The lowest energy per electron in the attractive Hubbard model on the anisotropic triangular lattice

Spin-½ electrons move on an infinite two-dimensional lattice. The bond vectors, in the lattice basis, are of two types:
  α (sides): (1,0), (0,1), with t = 1
  β (one diagonal): (1,1), with t = 0.3
Each site has six bonds.

  H = −Σ_bonds t T_ij + Σ_sites U d_i,

with T_ij = Σ_σ (c†_iσ c_jσ + h.c.), n_i = n_i↑ + n_i↓ and d_i = n_i↑ n_i↓. Here U = −2. What is the least x = x_c for which H + xN ≥ 0 at every electron number N? Then −x_c is the infimum of the energy per electron.

Bounds are rounded outwards (lower ones down, upper ones up), and Lanczos's values of Δ up. Percentages come from the printed bounds.

A lower bound on x_c. A pair of energy Δ shows that x_c ≥ −Δ/2. The one-electron band is ε = −2 cos k₁ − 2 cos k₂ − 0.6 cos(k₁ + k₂). Apply c†_i↑ c†_i↓, summed over the cells R with phase exp(ik·R) at k = (0, 0), to the empty lattice. Lanczos's recursion from this state has the diagonal elements −2, −360/209, ≈−0.84623, ≈−1.4622, ≈−1.0793 and squared couplings 16.72, ≈18.943, ≈16.338, ≈15.830. Numbers marked ≈ are rounded from exact fractions, which the later steps use. Two vectors give Δ = −389/209 − √(841/43681 + 16.72) ≤ −5.9526, and further ones −7.5555, −8.2251 and −8.5547.
A larger basis has every configuration, up to translation, that H reaches in a few steps from a pair within one site. With 127 of them, the lowest Δ is about −8.945 at k = (0, 0), −7.486 at (0, π/2), −4.470 at (0, π), −5.121 at (2π/3, −2π/3), −3.592 at (2π/3, 2π/3), −3.815 at (π, π/2) and −2.332 at (π, π). At k = (0, 0) the proved bounds are:
steps | configurations | x_c is at least
1 | 7 | 3.1820
2 | 19 | 3.9194
3 | 37 | 4.2097
4 | 61 | 4.3491
6 | 127 | 4.4726
9 | 271 | 4.5384
12 | 469 | 4.5641
One electron at k = (0, 0) has energy at most −4.6000, so x_c ≥ 4.6, which is better.

An upper bound. Spread the terms of one cell of H + xN over equivalent places in a cluster operator h, or in several (I, II, …). The whole is then a positive sum of symmetric copies of these, so if the empty state is lowest in each, it is an exact ground state. The table has the least x for which this was proved, with each type of term's total shared equally and with the shares optimized. In equal sharing, each of several clusters counts once for every symmetric copy that it has per cell. Sites are named by position, so 10 is the site at (1,0).
row | sites | bonds | equal weights | optimized | excess over 4.6 | seconds
(a) | 00 01; 00 11 | 1α; 1β | 6.521 | 5.128 | 11% | <0.1
(b) | 00 01 11 | 2α 1β | 5.104 | 4.968 | 8.0% | <0.1
(c) | 00 01 10 11 | 4α 1β | 4.935 | 4.885 | 6.2% | <0.1
(d) | 00 01 02 11 12 | 5α 2β | 5.100 | 4.832 | 5.0% | 0.2
(e) | 00 01 02 10 11 12 | 7α 2β | 5.030 | 4.797 | 4.3% | 0.3
(f) | 00 01 10 11 12 21 | 6α 3β | 5.370 | 4.796 | 4.3% | 0.3
(g) | 00 01 10 11 12 21 22 | 8α 4β | 5.118 | 4.770 | 3.7% | 0.8

Row (a), with sites numbered from 1 as listed, has bonds α 12 in I and β 12 in II. At x = 5.13, take
  h on I = −2 T_12 − 1.739(d_1 + d_2)/2 + 4.46(n_1 + n_2)/2.
  h on II = −0.3 T_12 − 0.261(d_1 + d_2)/2 + 0.67(n_1 + n_2)/2.
With 1, 2, … electrons the lowest levels are all positive: about 0.23, 0.002, 3.82, 7.18 on I; 0.04, 0.001, 0.57, 1.08 on II. So x_c ≤ 5.13. The table's 5.128 has a separate certificate, not shown, with less rounded coefficients.

Row (b) has bonds α 12 23, β 13. At x = 4.97, take
  h = −2(T_12 + T_23)/2 − 0.3 T_13 − 0.907(d_1 + d_3)/2 − 1.093 d_2 + 2.698(n_1 + n_3)/2 + 2.272 n_2.
The levels are all positive: about 0.12, 0.002, 1.50, 2.77, 5.61, 7.94. So x_c ≤ 4.97. The table's 4.968 has a separate certificate.

Row (d) has bonds α 12 23 24 35 45, β 14 25. At x = 4.84, take
  h = −0.504 T_12 − 0.74 T_23 − 0.506 T_24 − 0.248 T_35 − 0.002 T_45 + 0.232 T_14 − 0.532 T_25 + 0.001 d_1 − 1.227 d_2 − 0.434 d_3 − 0.001 d_4 − 0.339 d_5 + 0.231 n_1 + 2.514 n_2 + 1.042 n_3 + 0.236 n_4 + 0.817 n_5.
The levels are all positive: about 0.001, 0.003, 0.005, 0.007, 0.52, 0.99, 2.00, 2.81, 5.60, 7.68. So x_c ≤ 4.84. The table's 4.832 has a separate certificate.

Row (e) has bonds α 12 14 23 25 36 45 56, β 15 26. At x = 4.8, take
  h = −0.655(T_12 + T_56)/2 − 0.114(T_14 + T_36)/2 − 0.611(T_23 + T_45)/2 − 0.62 T_25 − 0.3(T_15 + T_26)/2 − 0.421(d_1 + d_6)/2 − 1.373(d_2 + d_5)/2 − 0.206(d_3 + d_4)/2 + 1.089(n_1 + n_6)/2 + 3.007(n_2 + n_5)/2 + 0.704(n_3 + n_4)/2.
The levels are all positive: about 0.03, 0.001, 0.28, 0.50, 0.92, 1.29, 1.75, 2.10, 3.23, 4.18, 6.06, 7.60. So x_c ≤ 4.8. The table's 4.797 has a separate certificate.

Row (g) is best, and equal weights reach only 4.935. Result: 4.6 ≤ x_c ≤ 4.77. So no larger complex can lie more than 0.17 per electron below the best of the trial states. The upper bound comes from row (g), by a separate certificate that is not shown.